Rydberg blockade on a 15-site patch of the Lieb lattice, at detuning Δ = 2

15 atoms sit on a square grid of spacing 1 (dots are empty):
  .  .  1  2
  3  .  4  .
  5  6  7  8
  9  . 10  .
 11 12 13 14
 15  .  .  .
A radius of 1.6 blockades 26 pairs. No such pair may be doubly excited. In units of half the Rabi frequency, H = −Σ σˣᵢ − Δk on the allowed configurations, where k counts excited atoms and Δ = 2. Bound the lowest energy E₀.

Bounds, including those on Hψ/ψ, ⟨k⟩ and the cliques' levels, are rounded outwards (lower ones down, upper ones up). Widths come from the printed bounds.

Keeping the blockade only inside the cliques {1,2,4}, {3}, {5,6,9}, {7,8,10}, {11,12,15}, {13,14} enlarges the space, which can only lower the energy. Each clique is then a superatom whose drive grows as √size, with lowest level −(2 + √(4 + 4×3))/2 = −3, −(2 + √(4 + 4×2))/2 > −2.733 and −(2 + √(4 + 4×1))/2 > −2.415, so E₀ ≥ −4×3 − 2.733 − 2.415 = −17.148.

Off-diagonal elements are ≤ 0, so E₀ ≥ min Hψ/ψ for any ψ > 0 (Barta). The N(k) configurations with k excitations leave at most F(k) atoms free to be excited. Take ψ = 1.1ᵏ. Then Hψ/ψ (last column) is lowest for an excited set that leaves the most free:
k | N | such a set | its free atoms | F | −k/1.1 − 2k − 1.1F ≥
0 | 1 | {} | {1…15} | 15 | −16.5
1 | 15 | {1} | {3,5…15} | 12 | −16.11
2 | 79 | {1,3} | {7…15} | 9 | −15.72
3 | 185 | {3,9,15} | {1,2,4,7,8,10,13,14} | 8 | −17.53
4 | 197 | {1,3,9,15} | {7,8,10,13,14} | 5 | −17.14
5 | 83 | {1,3,7,9,15} | {13,14} | 2 | −16.75
6 | 8 | {1,3,7,9,13,15} | {} | 0 | −17.46
So this ψ gives E₀ ≥ −17.53. From above, ψ = 1.6ᵏ weights the rows by N×2.56ᵏ ≈ 1, 38.4, 518, 3104, 8461, 9126, 2252. The unrounded weights give ⟨k⟩ ≥ 4.398, so E₀ ≤ −(2 + 2/1.6)⟨k⟩ ≤ −14.29.

Now let ψ be any function of k. Barta gives E₀ ≥ −17.05 if every ratio r(k) = ψ(k+1)/ψ(k) has F(k)r(k) ≤ 17.05 − 2k − k/r(k−1). Rounding each down:
  r(0) = 17.05/15 → 1.136
  r(1) = (17.05 − 2 − 1/1.136)/12 → 1.18
  r(2) = (17.05 − 4 − 2/1.18)/9 → 1.261
  r(3) = (17.05 − 6 − 3/1.261)/8 → 1.083
  r(4) = (17.05 − 8 − 4/1.083)/5 → 1.071
  r(5) = (17.05 − 10 − 5/1.071)/2 → 1.19
and finally 17.05 − 12 − 6/1.19 ≈ 0.0080 ≥ 0. This is a tridiagonal eigenproblem with squared off-diagonals (k+1)F(k) = 15, 24, 27, 32, 25, 12. Rayleigh's upper bound replaces F(k) by its mean (k+1)N(k+1)/N(k), giving 15, 2²×79/15 ≈ 21.1, 3²×185/79 ≈ 21.1, 4²×197/185 ≈ 17.0, 5²×83/197 ≈ 10.5, 6²×8/83 ≈ 3.47.

Or each excited atom brings its own factor:
atoms | neighbours | factor | true occupation ≈
1, 2 | 1: {2,4} | 1.25 | 0.39
3 | 3: {5,6} | 1.82 | 0.84
14 | 14: {10,13} | 1.25 | 0.40
15 | 15: {11,12} | 1.82 | 0.84
5 | 5: {3,6,9} | 0.55 | 0.005
8 | 8: {4,7,10} | 1.25 | 0.39
11 | 11: {9,12,15} | 0.55 | 0.005
13 | 13: {10,12,14} | 1.25 | 0.38
7 | 7: {4,6,8,10} | 1.25 | 0.38
9 | 9: {5,6,11,12} | 1.82 | 0.82
4 | 4: {1,2,6,7,8} | 0.45 | 0.005
12 | 12: {9,10,11,13,15} | 0.55 | 0.002
6 | 6: {3,4,5,7,9,10} | 0.55 | 0.002
10 | 10: {6,7,8,12,13,14} | 0.45 | 0.005
Of the 568 configurations, none is worse than the first of these three:
  {3,4,9,10,15} excited, none free: −10 − 3/1.82 − 2/0.45 ≥ −16.093
  {4,5,10,11} excited, none free: −8 − 2/0.45 − 2/0.55 ≥ −16.081
  none excited, all free: −6×1.25 − 3×1.82 − 2×0.45 − 4×0.55 ≥ −16.060
So E₀ ≥ −16.093, against −17.53 with one factor.

Barta's and Rayleigh's bounds, each optimized separately, with parameters counted after symmetry and widths relative to the 3.496 that driving provably gains below −12:
  ψ(k), from the two tridiagonal eigenvalues (6 parameters): [−17.0466, −14.4103], 75%
  a factor per excited atom (14 parameters): [−16.0514, −15.4918], 16%
  × a function of k (19 parameters): [−15.8996, −15.4925], 12%
  × a factor per free atom (29 parameters, 0.2 s): [−15.5227, −15.4958], 0.77%
  × pair factors at distance 2 in the blockade graph (57 parameters, 0.2 s): [−15.5145, −15.4958], 0.53%
  eigenvector (all 568 configurations): [−15.4961, −15.4960]

Elsewhere ψ(k) gives [−3.24, −3.07] at Δ = −4, [−9.38, −7.76] at Δ = 0 and [−120.61, −120.17] at Δ = 20. For large Δ the ends approach −6Δ − 12/Δ and −6Δ − 3.47/Δ.